27 free fermions in a floor plan of seven rectangles

A · · ·
B C · ·
D E F G

The lettered columns are 1, 2, 1 and 1 wide, and the rows, from the top, 2, 3 and 1 high. Spinless fermions fill the lowest 27 levels λₙ of the continuum −∇² in their union, which has hard walls. Bound each level and the total energy. Which level is sin πx sin πy?

Bounds are rounded outwards (lower ones down, upper ones up). Gaps and percentages come from the printed bounds.

With area 16, the Li–Yau bound on the sum is 2π×27²/16 ≥ 286.2. Cutting the region into rectangles, and freeing each side that isn't entirely wall, lowers every level. A rectangle's levels are π² times the sum of (half-waves/length)² along x and y:

piece | size | hard on | levels/π²
A | 1×2 | left, right, top | 1 + (1/4)² = 17/16; 1 + (3/4)² = 25/16; too high: 1 + (5/4)² = 41/16
BC | 3×3 | left, right | (1/3)² + 0 = 1/9; (1/3)² + (1/3)² = 2/9; (2/3)² + 0 = 4/9; (1/3)² + (2/3)² = 5/9; (2/3)² + (1/3)² = 5/9; (2/3)² + (2/3)² = 8/9; 1 + 0 = 1; (1/3)² + 1 = 10/9; 1 + (1/3)² = 10/9; (2/3)² + 1 = 13/9; 1 + (2/3)² = 13/9; (4/3)² + 0 = 16/9; (1/3)² + (4/3)² = 17/9; (4/3)² + (1/3)² = 17/9; 1 + 1 = 2; (2/3)² + (4/3)² = 20/9; (4/3)² + (2/3)² = 20/9; too high: 1 + (4/3)² = 25/9
DE | 3×1 | left, bottom | (1/6)² + (1/2)² = 5/18; (1/2)² + (1/2)² = 1/2; (5/6)² + (1/2)² = 17/18; (7/6)² + (1/2)² = 29/18; (1/6)² + (3/2)² = 41/18; (1/2)² + (3/2)² = 5/2; (3/2)² + (1/2)² = 5/2; too high: (5/6)² + (3/2)² = 53/18
FG | 2×1 | right, bottom, top | (1/4)² + 1 = 17/16; (3/4)² + 1 = 25/16; too high: (5/4)² + 1 = 41/16

Hard partitions raise every level:

piece | size | levels/π²
A | 1×2 | 1 + (1/2)² = 5/4; 1 + 1 = 2; too high: 1 + (3/2)² = 13/4
BCDE | 3×4 | (1/3)² + (1/4)² = 25/144; (1/3)² + (1/2)² = 13/36; (2/3)² + (1/4)² = 73/144; (1/3)² + (3/4)² = 97/144; (2/3)² + (1/2)² = 25/36; (2/3)² + (3/4)² = 145/144; 1 + (1/4)² = 17/16; (1/3)² + 1 = 10/9; 1 + (1/2)² = 5/4; (2/3)² + 1 = 13/9; 1 + (3/4)² = 25/16; (1/3)² + (5/4)² = 241/144; (4/3)² + (1/4)² = 265/144; 1 + 1 = 2; (2/3)² + (5/4)² = 289/144; (4/3)² + (1/2)² = 73/36; (4/3)² + (3/4)² = 337/144; (1/3)² + (3/2)² = 85/36; 1 + (5/4)² = 41/16; (2/3)² + (3/2)² = 97/36; (4/3)² + 1 = 25/9; (5/3)² + (1/4)² = 409/144; (5/3)² + (1/2)² = 109/36; too high: (1/3)² + (7/4)² = 457/144
FG | 2×1 | (1/2)² + 1 = 5/4; 1 + 1 = 2; too high: (3/2)² + 1 = 13/4

Crouzeix–Raviart levels μₙ on triangles of diameter at most h give 1/λₙ ≤ 1/μₙ + (0.1893h)² (Liu). This proves λ₂₉ ≥ 29.4, which lets the Lehmann–Goerisch method turn 28 piecewise polynomial Ritz functions into lower bounds. Level by level, there are four lower bounds and two upper ones:

n | ≥ cut | ≥ enclosing 5×6 box | ≥ Liu | ≥ Lehmann | ≤ Ritz | ≤ partitioned
1 | 1.09 | 0.66 | 1.69 | 1.6948 | 1.6949 | 1.72
2 | 2.19 | 1.49 | 3.47 | 3.4892 | 3.4893 | 3.57
3 | 2.74 | 1.85 | 4.91 | 4.9303 | 4.9304 | 5.01
4 | 4.38 | 2.67 | 6.26 | 6.3108 | 6.3109 | 6.65
5 | 4.93 | 2.86 | 6.71 | 6.7389 | 6.7390 | 6.86
6 | 5.48 | 3.82 | 8.92 | 9.0007 | 9.0008 | 9.94
7 | 5.48 | 4.04 | 10.03 | 10.1208 | 10.1210 | 10.49
8 | 8.77 | 4.64 | 10.56 | 10.6412 | 10.6413 | 10.97
9 | 9.32 | 4.78 | 11.08 | 11.1717 | 11.1718 | 12.34
10 | 9.86 | 5.96 | 11.43 | 11.5194 | 11.5195 | 12.34
11 | 10.48 | 6.02 | 12.22 | 12.3188 | 12.3189 | 12.34
12 | 10.48 | 6.59 | 13.25 | 13.3654 | 13.3655 | 14.26
13 | 10.96 | 7.24 | 14.65 | 14.7907 | 14.7908 | 15.43
14 | 10.96 | 7.41 | 15.39 | 15.5471 | 15.5473 | 16.52
15 | 14.25 | 7.93 | 16.19 | 16.3641 | 16.3643 | 18.17
16 | 14.25 | 8.43 | 17.18 | 17.3735 | 17.3737 | 19.74
17 | 15.42 | 8.78 | 18.00 | 18.2360 | 18.2361 | 19.74
18 | 15.42 | 10.14 | 19.51 | 19.7390 | 19.7393 | 19.74
19 | 15.90 | 10.26 | 19.53 | 19.7451 | 19.7456 | 19.81
20 | 17.54 | 10.40 | 19.64 | 19.9011 | 19.9013 | 20.02
21 | 18.64 | 10.70 | 22.08 | 22.3878 | 22.3884 | 23.10
22 | 18.64 | 10.96 | 22.41 | 22.7593 | 22.7605 | 23.31
23 | 19.73 | 11.44 | 23.38 | 23.7258 | 23.7274 | 25.30
24 | 21.93 | 12.33 | 25.23 | 25.6307 | 25.6329 | 26.60
25 | 21.93 | 13.17 | 25.47 | 25.8506 | 25.8560 | 27.42
26 | 22.48 | 13.42 | 26.82 | 27.2555 | 27.2635 | 28.04
27 | 24.67 | 13.82 | 27.36 | 27.9043 | 27.9083 | 29.89

Below, bracketing sums the cut and partitioned columns, and the finer Liu row and the last row sum theirs. The other rows are separate runs. Rows with a polynomial degree use Lehmann–Goerisch and Ritz, on meshes that are plain or graded towards the re-entrant corners. Liu's totals are compared with the last upper bound.

method | size | total ≥ | total ≤ | gap/upper | time
bracketing | 4 and 3 pieces | 337 | 440 | 23% | –
Liu, h = 0.45 | 680 edges | 351.2 | – | 16% | 0.1 s
Liu, h = 0.11 | 11360 edges | 413.3 | – | 1.3% | 3.2 s
degree 2 | 201 functions | no bound, as Ritz value 28 is 30.88 | 441.7 | – | 20 ms
degree 3 | 481 functions | 403 | 421 | 4.3% | 70 ms
degree 3, graded | 721 functions | 406 | 421 | 3.6% | 0.1 s
degree 5, graded | 2761 functions | 418.512 | 418.539 | 0.0065% | 0.4 s

The function sin πx sin πy vanishes on every grid line, so 2π² = 19.739… is an exact level. Only the enclosure of λ₁₈ contains it, so it is that level, and simple. It has 16 nodal domains, where Courant's theorem allows 18.